Two strictly correlated electrons in a dome-shaped cloud with an exponential core

In continuous three-dimensional space, two electrons have a density ρ that is the sum of a part ∝ exp(−2r), holding 1.2, and a part ∝ (1 − r²/100) for r < 10, holding 0.8. Pairs at distance d repel with w = 1/d. V is the least mean repulsion of any plan, a joint distribution of the two positions with density ρ.

Bounds on the repulsion are rounded outwards (lower ones down, upper ones up). Gaps come from the printed numbers.

The distance is at most r₁ + r₂, with equality on opposite sides of the centre. Its mean is therefore at most ∫rρ = 1.2·1.5 + 0.8·6.25 = 6.8, and as w is falling and convex, V ≥ w(∫rρ) ≥ 0.147. Placing the second electron at −r₁ gives V ≤ ∫ρ/(4r) ≤ 0.338. Convexity also makes it best to match small radii with large ones, since swapping partners brings two distances closer together whenever one pair has both larger radii. With N(r) the mean number within r, the optimal plan has N(r₁) = t and N(r₂) = 2 − t, for t uniform in (0, 1). The two radii meet at r = 2.20.

To bound its energy, cut t into K equal slices. Since w is convex, a pair's mean repulsion in a slice is at least w at its mean distance (Jensen), and at most the chord of w there, drawn across all distances that the positions' ranges allow (w at the least, if they are unbounded). For K = 5, with the chords from unrounded radii:
t | inner radius | outer radius | mean distance | repulsion ≥ | ≤
0 to 0.2 | 0 to 0.699 | 7.78 to ∞ | 0.484 + 8.60 | 0.1100 | 0.1286
0.2 to 0.4 | 0.699 to 1.02 | 6.43 to 7.78 | 0.8602 + 7.106 | 0.1255 | 0.1270
0.4 to 0.6 | 1.02 to 1.33 | 4.92 to 6.43 | 1.170 + 5.707 | 0.1454 | 0.1481
0.6 to 0.8 | 1.33 to 1.70 | 3.16 to 4.92 | 1.506 + 4.017 | 0.1810 | 0.1880
0.8 to 1 | 1.70 to 2.20 | 2.20 to 3.16 | 1.932 + 2.617 | 0.2198 | 0.2254

Averaging over the slices, with the last upper bound standing for V in gap/V:
K | V ≥ | V ≤ | gap/V | time
1 | 0.147 | 0.454 | 196% | <0.01 s
2 | 0.154 | 0.199 | 29% | <0.01 s
5 | 0.15634 | 0.16342 | 4.5% | 0.01 s
20 | 0.15674 | 0.15733 | 0.38% | 0.03 s
100 | 0.156773 | 0.156814 | 0.026% | 0.2 s
500 | 0.1567739 | 0.1567774 | 0.0022% | 0.6 s

The dual certificate is the Kantorovich potential u, with u′(r) = w′(r + f), where f is the partner's radius, and u(∞) = 0. Then u(r₁) + u(r₂) − w(d) is greatest on the plan, where it equals 0.340, so V = ∫ρu − 0.340. Uncertified values:
r | N(r) | f | w(r + f) | u(r) | u(f)
0.2 | 0.010 | 9.59 | 0.102 | 0.338 | 0.104
0.38 | 0.050 | 9.00 | 0.107 | 0.336 | 0.111
0.61 | 0.150 | 8.14 | 0.114 | 0.334 | 0.121
0.86 | 0.299 | 7.11 | 0.125 | 0.330 | 0.136
1.1 | 0.455 | 6.05 | 0.140 | 0.326 | 0.154
1.3 | 0.582 | 5.07 | 0.157 | 0.322 | 0.176
1.6 | 0.752 | 3.53 | 0.195 | 0.312 | 0.223
1.9 | 0.891 | 2.63 | 0.221 | 0.299 | 0.262
2.4 | 1.056 | 2.04 | 0.225 | 0.274 | 0.292
4 | 1.299 | 1.50 | 0.182 | 0.206 | 0.316
6.4 | 1.595 | 1.02 | 0.135 | 0.148 | 0.327
8.1 | 1.844 | 0.620 | 0.115 | 0.122 | 0.334